Gap of an XYZ ferromagnet at its factorizing field on the tetragonal lattice

Spins ½ sit on the tetragonal lattice (each site has 4 in-plane bonds and 2 interlayer bonds). H sums a term h over the bonds: P + 2Q on in-plane bonds and 2P + 4Q on interlayer bonds, where P projects on 2|↑↑⟩ − 3|↓↓⟩ and Q on the singlet. Bound the least nonzero level Δ in the limit of large tori.

All bounds are rounded outwards (lower ones down, upper ones up). The percentage width comes from the printed bounds.

In Pauli matrices, h = 3/4 − (19/26)XX′ − (7/26)YY′ − (1/4)ZZ′ − (5/52)(Z + Z′) on in-plane bonds and h = 3/2 − (19/13)XX′ − (7/13)YY′ − (1/2)ZZ′ − (5/26)(Z + Z′) on interlayer bonds. The two uniform products of |↑⟩ ± (√6/3)|↓⟩ have zero energy, and overlap by 1/5 per site.

Upper bounds. Call one ground state's spin 0 and the orthogonal spin 1. Then h on in-plane bonds gives 01 the energy 19/13 and 11 the energy 1/13, with amplitude −7/13 for 01 ↔ 10 and −√6/13 for 01 ↔ 11; h on interlayer bonds gives 01 the energy 38/13 and 11 the energy 2/13, with amplitude −14/13 for 01 ↔ 10 and −2√6/13 for 01 ↔ 11. Waves of a few flips become orthogonal to both ground states on large tori. One flip spread evenly over all sites costs 4 × 12/13 + 2 × 24/13 = 96/13. The normalized uniform waves of one flip, two on in-plane bonds and two on interlayer bonds have the matrix [[96/13,−4√3/13,−4√6/13], [−4√3/13,267/13,0], [−4√6/13,0,230/13]], whose lowest level gives Δ ≤ 7.31. Bloch waves of all configurations within 1, 2, 3 moves of one flip (4, 28, 231 per cell, 0.1 s) give 7.31, 7.31, 7.30, and 99.1% of the best one's weight is on single flips. Allowing up to 4 moves gains nothing in the first 3 digits.

Lower bounds come from H² ≥ γH. In H², products of disjoint bonds are ≥ 0, and adjacent ones obey {h,h′} ≥ −c(h + h′), with c set by the worse parity sector of three spins:
in-plane then in-plane, on ↓↑↑, ↑↓↑, ↑↑↓, ↓↓↓: h + h′ = [[17,−13,0,−6], [−13,26,−13,0], [0,−13,17,−6], [−6,0,−6,18]]/13, {h,h′} = [[104,−221,205,−132], [−221,338,−221,156], [205,−221,104,−132], [−132,156,−132,162]]/169, c = 101/221
in-plane then interlayer, on ↓↑↑, ↑↓↑, ↑↑↓, ↓↓↓: h + h′ = [[21,−13,0,−12], [−13,39,−26,0], [0,−26,30,−6], [−12,0,−6,27]]/13, {h,h′} = [[208,−442,410,−264], [−442,676,−442,312], [410,−442,208,−264], [−264,312,−264,324]]/169, c = 0.6514 ≤ 0.652
interlayer then interlayer, on ↓↑↑, ↑↓↑, ↑↑↓, ↓↓↓: h + h′ = [[34,−26,0,−12], [−26,52,−26,0], [0,−26,34,−12], [−12,0,−12,36]]/13, {h,h′} = [[416,−884,820,−528], [−884,1352,−884,624], [820,−884,416,−528], [−528,624,−528,648]]/169, c = 202/221
Also h ≤ h² ≤ 2h on in-plane bonds and 2h ≤ h² ≤ 4h on interlayer bonds. So the weakest bonds, the interlayer ones, are left with γ = 2 − 8 × 0.652 − 2 × 202/221 ≈ −5.0, which proves nothing.

Knabe's argument squares the star of bonds at each site, which counts each adjacent pair once and each h² twice. The star of 6 has gap ≥ 1.318. Then the weakest bonds, the interlayer ones, are left with γ = 1.318 + 1.318 − 4 ≈ −1.4, which proves nothing.
The squares of bonds have gap ≥ 2.126 (a root of 169x⁴ − 3549x³ + 24912x² − 70344x + 67608) or ≥ 1.564 (a root of 169x³ − 1859x² + 5696x − 5008). Square each instead, correct the count of h², and pay c for the adjacent pairs left over. Then the weakest bonds, the interlayer ones, are left with γ = 4 × 2.126 − 12 − 2 × 202/221 ≈ −5.3, which proves nothing.

A semidefinite program instead splits H² − γH, sharing out its nearby products and each P and Q among clusters so that every cluster's operator is ≥ 0:
clusters added | shapes so far | unknown weights | Δ ≥ | seconds
three connected sites | 4 | 10 | fails (≈ −3.5) | 0.02
a site with its neighbours and all their mutual bonds | 5 | 18 | 1.13 | 0.1
loops of 4 sites | 7 | 29 | 3.80 | 0.2
all connected sets of 4 | 21 | 125 | 4.00 | 0.3
all connected sets of 5 | 80 | 839 | 5.55 | 2
two loops with a common bond, up to 7 sites | 85 | 918 | 7.05 | 4
Without the products of disjoint bonds, the last row would give 1.17.

So 7.05 ≤ Δ ≤ 7.30, a width of 3.4% of the upper bound.